¹²B in Elliott's model with Majorana exchange and pairing: Casimir bounds

¹²B is modelled as three protons and five neutrons in the p shell, a finite basis of three oscillator orbitals, outside ⁴He. In MeV,
H = −0.2 Q·Q − 0.2 M − 0.2 P,
where Q = Σ √(16π/5) r²Y₂ is Elliott's quadrupole operator within the shell (oscillator length 1), M sums the exchange of positions over all pairs, and P is isovector pairing, which has the eigenvalue 3 on one fully coherent L = S = 0 pair. Bound the ground-state energy E.

After allowing for any numerical error, bounds are rounded outwards (lower ones down, upper ones up). Gaps come from the printed numbers.

E is at least the sum of the terms' separate minima, which group theory bounds. Q·Q = 4C − 3L(L + 1) ≤ 4C, with the SU(3) Casimir C = λ² + μ² + λμ + 3λ + 3μ. The orbital symmetry is a Young diagram of 8 boxes, with at most four columns (for the four spin–isospin states), the first two holding at least 5. Its greatest C comes from giving its rows to orbitals (n_z, n_x, n_y) in an extreme order, with λ = Σ(n_z − n_x) and μ = Σ(n_x − n_y). For [4 3 1],
4·(1,0,0) + 3·(0,1,0) + (0,0,1) = (4, 3, 1), so (λ, μ) = (1, 2) and C = 16.
M is fixed by the diagram, as pairs in a row minus pairs in a column: 9 − 5 = 4.
The three diagrams are:
diagram | quanta | (λ, μ) | C | M | −0.8 C − 0.2 M
[4 3 1] | (4, 3, 1) | (1, 2) | 16 | 4 | −13.6
[4 2 2] | 4·(1,0,0) + 2·(0,1,0) + 2·(0,0,1) = (4, 2, 2) | (2, 0) | 10 | 2 | −8.4
[3 3 2] | 3·(1,0,0) + 3·(0,1,0) + 2·(0,0,1) = (3, 3, 2) | (0, 1) | 4 | 0 | −3.2

The SO(5) quasi-spin Casimir gives P = (8 − v)(10 − v)/8 + [t(t + 1) − T(T + 1)]/2, when v nucleons of isospin t are unpaired. For T ≥ 1, its greatest values are 7 at (v, t, T) = (0, 0, 2), 6 at (2, 1, 1), 5 at (2, 0, 1), 4 at (2, 1, 2) and 3 at (4, 1, 1). Together, E ≥ −13.6 − 0.2·7 = −15 MeV.

The density-matrix conditions DQG (⟨O†O⟩ ≥ 0 for O quadratic in the nucleon operators) and T1, T2 (⟨O†O + OO†⟩ ≥ 0 for cubic O), averaged over isospin with ⟨T²⟩ ≥ 2, treat the terms together. The caps Q·Q ≤ 64, M ≤ 4 and P ≤ 7 can be added to them. Gaps to the best upper bound are shares of the quadrupole energy's cap, 12.8 MeV, and the relaxations' means are uncertified.
method | bound | gap | ⟨Q·Q⟩ | ⟨M⟩ | ⟨P⟩ | time
separate minima | ≥ −15.00 | 12% | – | – | – | –
DQG | ≥ −20.61 | 56% | 88.00 | 6.00 | 9.00 | 30 ms
DQG, caps | ≥ −15.00 | 12% | 64.00 | 4.00 | 7.00 | 30 ms
DQG, T1, T2 | ≥ −20.49 | 55% | 88.00 | 6.00 | 8.40 | 70 ms
DQG, T1, T2, caps | ≥ −15.00 | 12% | 64.00 | 4.00 | 7.00 | 70 ms
Hartree–Fock | ≤ −10.89 | – | 46.00 | 4.00 | 4.50 | 50 ms
diagonalization | ≤ −13.50 | – | 57.98 | 4.00 | 5.55 | 8 ms

The DQG optimum exceeds Q·Q's cap by 24, M's cap by 2 and P's cap by 2. Adding one cap alone raises its bound to −15.41 for Q·Q, −15.41 for M and −20.21 for P. With T1 and T2, the optimum exceeds Q·Q's cap by 24, M's cap by 2 and P's cap by 1.4. Bounding only the mean of T² admits states of lower isospin, for which these caps needn't hold. In the best trial state, the terms fall short of their caps by 0.2·(64 − 57.98) ≈ 1.20 MeV (Q·Q), 0.2·(4 − 4.00) ≈ 0 MeV (M) and 0.2·(7 − 5.55) ≈ 0.29 MeV (P). In all, −15.00 ≤ E ≤ −13.50 MeV. Any other diagram raises the separate minima by at least 5.2, and E is at most 1.5 above them, so the ground state has weight at least 1 − 1.5/5.2 ≥ 0.71 in [4 3 1].